Building a superpotential for an algebraic well in two dimensions, one function at a time

In the continuum in two dimensions, H = −∇² + V(r) (ħ = 1, mass ½), with V(r) = −50/(1 + r⁴). Bound the lowest level E with m = 0 and with |m| = 1 by factorizing H. Errors are relative to the binding energy.

Bounds are rounded outwards (lower ones down, upper ones up). Errors come from the printed numbers, unless stated otherwise.

For m = 0 and any φ(r), let A = d/dr − 1/(2r) + φ. On reduced radial functions H = A†A + L, where L = V + φ′ + φ/r − φ², so E ≥ inf L (Barta), as A†A ≥ 0. If the solution of Au = 0 has a finite norm and energy, it gives the upper bound ⟨L⟩. Maximizing inf L is a convex problem. Of 27 candidate terms, each step adds the one that does best and can be rounded and proved in interval arithmetic, with near ties going to the shorter formula. A few of the others, picked by rank, are compared with it, using unrounded and uncertified optima. The tables give each step's bounds, L at a few radii, and the time to round and prove the lower bound. Errors are measured from the middle of the node count's interval.

1. Alone, r/√(1 + r²) leaves an error of 4.8%. Using r/(1 + r²) instead would make it 1.4 times as large, and using r e^(−r²) instead would make it 1.5 times as large. With φ = 5r/√(1 + r²), L = 10/√(1 + r²) − 25r²/(1 + r²) − 5r²/(1 + r²)^(3/2) − 50/(1 + r⁴) ≥ −44.1, tightest at r ≈ 0.50. Here u = √r exp(−5√(1 + r²)).
2. Adding r e^(−4r²) removes 75% of the error. That gain would be 88% as large with r/√(0.25 + r²), under 1% with 1/√r and under 1% with a constant. With φ = 6r/√(1 + r²) − 2.28r e^(−4r²), L = 12/√(1 + r²) − 36r²/(1 + r²) − 6r²/(1 + r²)^(3/2) − 50/(1 + r⁴) − 4.56e^(−4r²) + 18.24r²e^(−4r²) + 27.36r²e^(−4r²)/√(1 + r²) − 5.1984r²e^(−8r²) ≥ −42.57, tightest at r ≈ 0 and 0.55. Here u = √r exp(−6√(1 + r²) − 0.285e^(−4r²)).
3. Adding r/(0.25 + r²) removes 37% of the error. That gain would be 93% as large with r/√(0.04 + r²), 45% with e^(−r) and under 1% with 1/r. With φ = 4.7r/√(1 + r²) − 6r e^(−4r²) + 1.3r/(0.25 + r²), φ′ = 4.7/(1 + r²)^(3/2) + (48r² − 6)e^(−4r²) − 5.2(1 + 2r)(2r − 1)/(1 + 4r²)² and L ≥ −42.38, tightest at r ≈ 0.19 and 0.62.
4. Adding r/√(0.25 + r²) removes 41% of the error. That gain would be 95% as large with r e^(−r²). With φ = 19r/√(1 + r²) − 3r e^(−4r²) + 3.43r/(0.25 + r²) − 12.787r/√(0.25 + r²), φ′ = 19/(1 + r²)^(3/2) + (24r² − 3)e^(−4r²) − 13.72(1 + 2r)(2r − 1)/(1 + 4r²)² − 25.574/(1 + 4r²)^(3/2) and L ≥ −42.25, tightest at r ≈ 0.27 and 0.60.
5. Adding r/(1 + r²) removes 47% of the error. That gain would be 79% as large with r e^(−25r²). With φ = 68r/√(1 + r²) + 6.4r e^(−4r²) + 12.97r/(0.25 + r²) − 72r/√(0.25 + r²) + 21.817r/(1 + r²), φ′ = 68/(1 + r²)^(3/2) + 6.4(1 − 8r²)e^(−4r²) − 51.88(1 + 2r)(2r − 1)/(1 + 4r²)² − 144/(1 + 4r²)^(3/2) − 21.817(1 + r)(r − 1)/(1 + r²)² and L ≥ −42.161, tightest at r ≈ 0.22 and 0.61.

A validated node count gives −42.06127 < E < −42.06126.
step | lower | error | upper | error | L(0.03) | L(0.19) | L(0.38) | L(0.62) | L(1) | time
1 | −44.1 | 4.8% | −41.81 | 0.60% | −40.0 | −41.2 | −43.4 | −43.2 | −32.2 | 20 ms
2 | −42.57 | 1.2% | −42.001 | 0.14% | −42.55 | −42.28 | −42.26 | −42.42 | −36.03 | 50 ms
3 | −42.38 | 0.76% | −42.020 | 0.098% | −42.21 | −42.38 | −42.11 | −42.37 | −37.03 | 80 ms
4 | −42.25 | 0.45% | −42.0520 | 0.022% | −41.73 | −42.16 | −42.17 | −42.24 | −39.11 | 0.1 s
5 | −42.161 | 0.24% | u ∉ L² | – | −41.824 | −42.148 | −42.018 | −42.159 | −41.668 | 0.2 s

Refitting without one term multiplies the final unrounded error by 3.0 (r/√(1 + r²)), 1.3 (r e^(−4r²)), 3.1 (r/(0.25 + r²)), 2.6 (r/√(0.25 + r²)) and 1.9 (r/(1 + r²)). At step 4 the dual optimum (uncertified), the lowest-energy distribution that these terms can't rule out, puts probabilities 0.5675, 0.4278 and 0.0047 at r ≈ 0.248, 0.618 and 5.44. Its ⟨r⟩ ≈ 0.431 and ⟨V⟩ ≈ −46.9 compare with the true 0.405 and −46.9.

For |m| = 1, L = V + φ′ + 3φ/r − φ².

1. Alone, r/(4 + r²) leaves an error of 5.3%. Using r e^(−0.25r²) instead would make it about the same, and using r/√(1 + r²) instead would make it 1.3 times as large. With φ = 23r/(4 + r²), L = 92/(4 + r²) − 50/(1 + r⁴) − 575r²/(4 + r²)² ≥ −34.1, tightest at r ≈ 0.62. Here u = r^(3/2) (4 + r²)^(−23/2).
2. Adding r e^(−4r²) removes 67% of the error. That gain would be 93% as large with r/√(0.25 + r²). With φ = 24.5r/(4 + r²) − 1.86r e^(−4r²), L = 98/(4 + r²) − 50/(1 + r⁴) − 649.25r²/(4 + r²)² − 7.44e^(−4r²) + 14.88r²e^(−4r²) + 91.14r²e^(−4r²)/(4 + r²) − 3.4596r²e^(−8r²) ≥ −32.96, tightest at r ≈ 0 and 0.67. Here u = r^(3/2) (4 + r²)^(−12.25) exp(−0.2325e^(−4r²)).
3. Adding r e^(−5r) removes 53% of the error. That gain would be 86% as large with r/(0.04 + r²). With φ = 24.9r/(4 + r²) − 3.3r e^(−4r²) + 4.5r e^(−5r), L = 99.6/(4 + r²) − 50/(1 + r⁴) − 669.81r²/(4 + r²)² + 18e^(−5r) − 22.5r e^(−5r) − 224.1r²e^(−5r)/(4 + r²) − 20.25r²e^(−10r) − 13.2e^(−4r²) + 26.4r²e^(−4r²) + 164.34r²e^(−4r²)/(4 + r²) + 29.7r²e^(−r(5 + 4r)) − 10.89r²e^(−8r²) ≥ −32.66, tightest at r ≈ 0.33 and 0.69.

A validated node count gives −32.39402 < E < −32.39401.
step | lower | error | upper | error | L(0.1) | L(0.37) | L(0.57) | L(0.81) | L(1) | time
1 | −34.1 | 5.3% | −32.322 | 0.22% | −27.4 | −31.4 | −33.9 | −32.6 | −29.6 | 10 ms
2 | −32.96 | 1.7% | −32.383 | 0.034% | −32.78 | −32.12 | −32.77 | −32.47 | −30.90 | 50 ms
3 | −32.66 | 0.82% | −32.3887 | 0.016% | −28.40 | −32.60 | −32.53 | −32.43 | −31.36 | 90 ms

At step 3 the dual optimum (uncertified), the lowest-energy distribution that these terms can't rule out, puts probabilities 0.324, 0.668 and 0.008 at r ≈ 0.320, 0.706 and 2.05. Its ⟨r⟩ ≈ 0.592 and ⟨V⟩ ≈ −42.8 compare with the true 0.586 and −42.7.

These factorizations alone put the excitation energy between 9.39 and 9.78.